The π–π dispersion coefficient between 1,2,4,5-tetrazine and 1,3,5-triazine

1,2,4,5-Tetrazine, C₂H₂N₄, is the planar ring N–N–CH–N–N–CH, numbered 1 to 6 in that order. The ring atoms lie on a circle in the yz plane, with z pointing from its centre to the middle of N1–N2 and numbers increasing from +z towards +y, and outside bonds are radial. Its bonds, and their symmetric copies, are N1–N2 = 1.31, N2–C3 = 1.33 and C–H = 1.09 Å. It is described by 6 π electrons (36 more are frozen) in 6 orbitals: π₁² π₂² π₃² of Hartree–Fock (RHF) in cc-pVDZ, and the 3 virtual π combinations closest to the STO-3G space.

1,3,5-Triazine, C₃H₃N₃, is the planar ring N–CH–N–CH–N–CH, numbered 1 to 6 in that order. The ring atoms lie on a circle in the yz plane, with z pointing from its centre to N1 and numbers increasing from +z towards +y, and outside bonds are radial. Its bonds, and their symmetric copies, are N1–C2 = 1.33 and C–H = 1.09 Å. It is described by 6 π electrons (36 more are frozen) in 6 orbitals: π₁² π₂² π₃² of Hartree–Fock (RHF) in cc-pVDZ, and the 3 virtual π combinations closest to the STO-3G space.

Each is in the lowest totally symmetric singlet state of its Coulomb Hamiltonian, whose rounded integrals define a finite-basis problem. Let s and ω be the squared transition dipoles along an axis i and the excitation energies of 1,2,4,5-tetrazine, s′ and ω′ those of 1,3,5-triazine along j, and X_ij = Σss′/(ω + ω′). Bound the dispersion energy −C₆/R⁶ in atomic units from moments of the two spectra. Bounds are rounded outwards. Widths are taken from the printed bounds; other table entries, intermediate steps and diagnostics use unrounded values.

As exceptions, the intervals for C₆, the geometric mean and Tang's rule come from other printed intervals.

In each energy, 1/(ω + ω′) has derivatives of alternating sign. So Gauss's rule from k Lanczos steps (a₁ is the mean ω, b₁ its spread) bounds X from below, and Radau's, with one more line at the gap Δ, from above. The ground states and gaps come from untimed diagonalizations, and are then verified. Each row gives a spectrum's main excitation, its moments, and both rules as strengths at energies (π orbitals give no dipole along x):
spectrum | largest part | Δ | Σs | a₁ | b₁ | Radau, k = 1 | a₂ | Gauss, k = 2
1,2,4,5-tetrazine, y | 48% π₃ → π₅ | 0.414 | 3.761 | 0.4602 | 0.0830 | 2.870 at 0.4140, 0.891 at 0.6092 | 0.9603 | 3.666 at 0.4468, 0.096 at 0.9737
1,2,4,5-tetrazine, z | 54% π₃ → π₄ | 0.230 | 3.714 | 0.4646 | 0.0848 | 0.429 at 0.2300, 3.285 at 0.4952 | 0.6940 | 3.350 at 0.4367, 0.363 at 0.7219
1,3,5-triazine, y/z | 45% π₂ → π₄ | 0.391 | 3.854 | 0.4594 | 0.0729 | 2.048 at 0.3910, 1.806 at 0.5371 | 0.9729 | 3.781 at 0.4493, 0.073 at 0.9831

The gaps alone give X_yz ≤ 3.761×3.854/(0.414 + 0.391) ≈ 18.1, and the means give X_yz ≥ 3.761×3.854/(0.4602 + 0.4594) ≈ 15.7. The two-line Radau spectra give X_yz ≤ 2.870×2.048/0.8050 + 2.870×1.806/0.9511 + 0.891×2.048/1.0002 + 0.891×1.806/1.1463 ≈ 16.0, and the Gauss ones X_yz ≥ 3.666×3.781/0.8961 + 3.666×0.073/1.4299 + 0.096×3.781/1.4230 + 0.096×0.073/1.9568 ≈ 15.9. Averaged over orientations, C₆ = ⅔(2X_yz + 2X_zz).
k | Lanczos ms | X_yz | X_zz | C₆ | width/middle
1 | 0.6 | [15.76, 15.99] | [15.48, 15.77] | [41.65, 42.35] | 1.7%
2 | 1 | [15.9104, 15.9150] | [15.656, 15.676] | [42.088, 42.122] | 0.081%
3 | 1 | [15.9130, 15.9133] | [15.6728, 15.6742] | [42.1144, 42.1167] | 0.0055%

From k = 2, taking only 1,2,4,5-tetrazine to k = 3 closes 75% of the unrounded width, and taking only 1,3,5-triazine there closes 18%.

At a fixed orientation, the pair of axes along the separation (listed first) counts four times and each transverse pair once. For example:
axes of 1,2,4,5-tetrazine | parallel axes of 1,3,5-triazine | C₆ | k = 3
x, y, z | x, y, z | X_yz + X_zz | [31.5858, 31.5875]
x, y, z | z, x, y | X_zz | [15.6728, 15.6742]
z, x, y | x, y, z | X_yz | [15.9130, 15.9133]
z, x, y | z, x, y | X_yz + 4X_zz | [78.6042, 78.6101]
y, x, z | z, x, y | 4X_yz + X_zz | [79.3248, 79.3274]

With up to 14 steps, the like pairs' coefficients are C in [40.814, 40.815] (1,2,4,5-tetrazine) and C′ in [43.461, 43.462] (1,3,5-triazine). Their geometric mean, [42.116, 42.118], is an upper bound by Cauchy–Schwarz. With the mean polarizabilities α in [11.061, 11.062] and α′ in [11.326, 11.327], Tang's rule 2CC′/(Cα′/α + C′α/α′) gives [42.115, 42.117], which overlaps the enclosure.